Cutting a 12-site piece of the triangular lattice into fragments: lower bounds in the Hubbard model

The sites, with one orbital each, lie on a triangular grid:

 1   2   3       4   5   6
   7   8   9  10  11  12

The 19 nearest-neighbour bonds are 1–2–3, 4–5–6, 7–8–9–10–11–12, 1–7, 2–7, 2–8, 3–8, 3–9, 4–10, 4–11, 5–11, 5–12 and 6–12. The Hamiltonian is H = −t Σ hᵢⱼ + U Σ nᵢ↑nᵢ↓, where hᵢⱼ = Σσ (c†ᵢσ cⱼσ + h.c.) hops along a bond. Here t = 1 and U = 8, so energies are in units of t.

We bound E₀, the lowest energy of this finite lattice model with six electrons, using interacting pieces of at most six sites.

Bounds are rounded outwards (lower ones down, upper ones up), unless marked “about”. Gaps and percentages come from the printed numbers.

From above, the best determinant found, with Sᶻ = 1, gives −10.819 and a Lanczos vector of spin 0 over 48,400 determinants gives E₀ ≤ −12.926, with a hopping energy of −14.3. For a lower bound, put xᵢ = nᵢ − 1 and qᵢ = xᵢ²/2. Since Σxᵢ = −6, the on-site terms equal 8Σqᵢ − 24, and any multiple μ(Σxᵢ + 6) can be subtracted. If H is cut into pieces, E₀ is at least the sum of their lowest eigenvalues, each taken over all electron numbers N and spins S (Anderson's bound).

Start with the stars (a site and its neighbours). A piece that lies inside a larger one is dropped. Each term is shared equally among those of the six pieces that contain it. Here μ = −4.2, which leaves a constant of 1.2. Like pieces share a row.

piece | how many | N, S | energy ≥
−(h₁₂ + h₁₇) − 0.5(h₂₃ + h₂₇ + h₂₈ + h₇₈) − (1/3)h₃₈ + 8q₁ + 4(q₂ + q₇) + (8/3)(q₃ + q₈) + 4.2x₁ + 2.1(x₂ + x₇) + 1.4(x₃ + x₈) | 2 | 2, 0 | −3.506
−0.5(h₂₃ + h₂₇ + h₂₈ + h₃₉ + h₇₈ + h₈₉) − (1/3)h₃₈ + 4(q₂ + q₇) + (8/3)(q₃ + q₈ + q₉) + 2.1(x₂ + x₇) + 1.4(x₃ + x₈ + x₉) | 2 | 2, 0 | −2.642
−(1/3)h₃₈ − 0.5(h₃₉ + h₈₉ + h₉,₁₀) + (8/3)(q₃ + q₈ + q₉ + q₁₀) + 1.4(x₃ + x₈ + x₉ + x₁₀) | 2 | 2, 0 | −1.703

So E₀ ≥ 1.2 − 2×3.506 − 2×2.642 − 2×1.703 = −14.502. The pieces' ground states disagree: ⟨h₃₈⟩ is 0.49 in {1, 2, 3, 7, 8} but 0.93 in {3, 8, 9, 10} (the symmetry-averaged trial state has 0.82), and ⟨q₃⟩ is 0.261 in {3, 8, 9, 10} but 0.413 in {1, 2, 3, 7, 8} (the trial state has 0.283). Moving a little of a term to the piece where it contributes the higher energy raises the sum.

The next table tunes the shares, then adds a free-electron piece that spans the whole graph (its minimum is −Σ|one-electron levels|), and then lets overlapping pieces trade terms Sᵢ·Sⱼ, xᵢxⱼ and longer hops that cancel in the sum. Each entry has its own tuned μ. A linking piece is a bond that those rings miss, with its neighbours if that makes at most six.

pieces | how many | sites in each | equal | tuned | free piece | trades | gap/hopping energy | seconds
bonds | 19 | 2 | −19.028 | −19.001 | −15.978 | −15.978 | 21% | 1.3
stars | 6 | 4–5 | −14.381 | −13.942 | −13.922 | −13.674 | 5.2% | 2.0
connected triples | 28 | 3 | −17.457 | −16.153 | −14.913 | −14.201 | 8.9% | 3.6
connected sets of four | 36 | 4 | −16.739 | −15.737 | −14.835 | −13.894 | 6.8% | 15
fused triangles (joined in pairs where they share a bond) with linking pieces | 7 | 4–6 | −15.803 | −15.384 | −14.663 | −13.996 | 7.5% | 4.3
bonds with all their neighbours | 5 | 6 | −13.951 | −13.272 | −13.272 | −13.213 | 2.0% | 13

For the bonds with all their neighbours, the three steps remove 66%, 0% and 6% of the equal shares' gap. The stars end above the fused triangles with linking pieces, although the latter have up to six sites. Without the free piece, the tuned bonds and connected triples do worse than simply dropping U, which gives about −16.02.

Here is a whole certificate on the bonds with all their neighbours, with the shares from the column “tuned” rounded. Here μ = −4.1, which leaves a constant of 0.6. Two pieces are left with no terms. Copies are images under the symmetry (1↔6, 2↔5, 3↔4, 7↔12, 8↔11, 9↔10). A piece's slack is its mean in the symmetry-averaged trial state less its bound.

piece | copies | N, S | energy ≥ | slack
−(h₁₂ + h₁₇ + h₂₃ + h₂₇ + h₂₈ + h₃₈ + h₇₈) − 0.5h₃₉ − 0.7h₈₉ + 8(q₁ + q₂ + q₇) + 6.8q₃ + 7.7q₈ + 2.1q₉ + 4.1(x₁ + x₂ + x₇) + 3.5x₃ + 3.9x₈ + x₉ | 2 | 3, 1/2 | −5.896 | 0.079
−0.5(h₃₉ + h₄,₁₀) − 0.3(h₈₉ + h₁₀,₁₁) − h₉,₁₀ + 1.2(q₃ + q₄) + 0.3(q₈ + q₁₁) + 5.9(q₉ + q₁₀) + 0.6(x₃ + x₄) + 0.2(x₈ + x₁₁) + 3.1(x₉ + x₁₀) | 1 | 4, 0 | −2.101 | 0.208

So E₀ ≥ 0.6 − 2×5.896 − 2.101 = −13.293. The slacks of all copies add up to 0.366, which is this certificate's gap up to rounding, and 57% of that lies in the piece on {3, 4, 8, 9, 10, 11}. The best entry in the table of all the cuts gives −13.213 ≤ E₀ ≤ −12.926.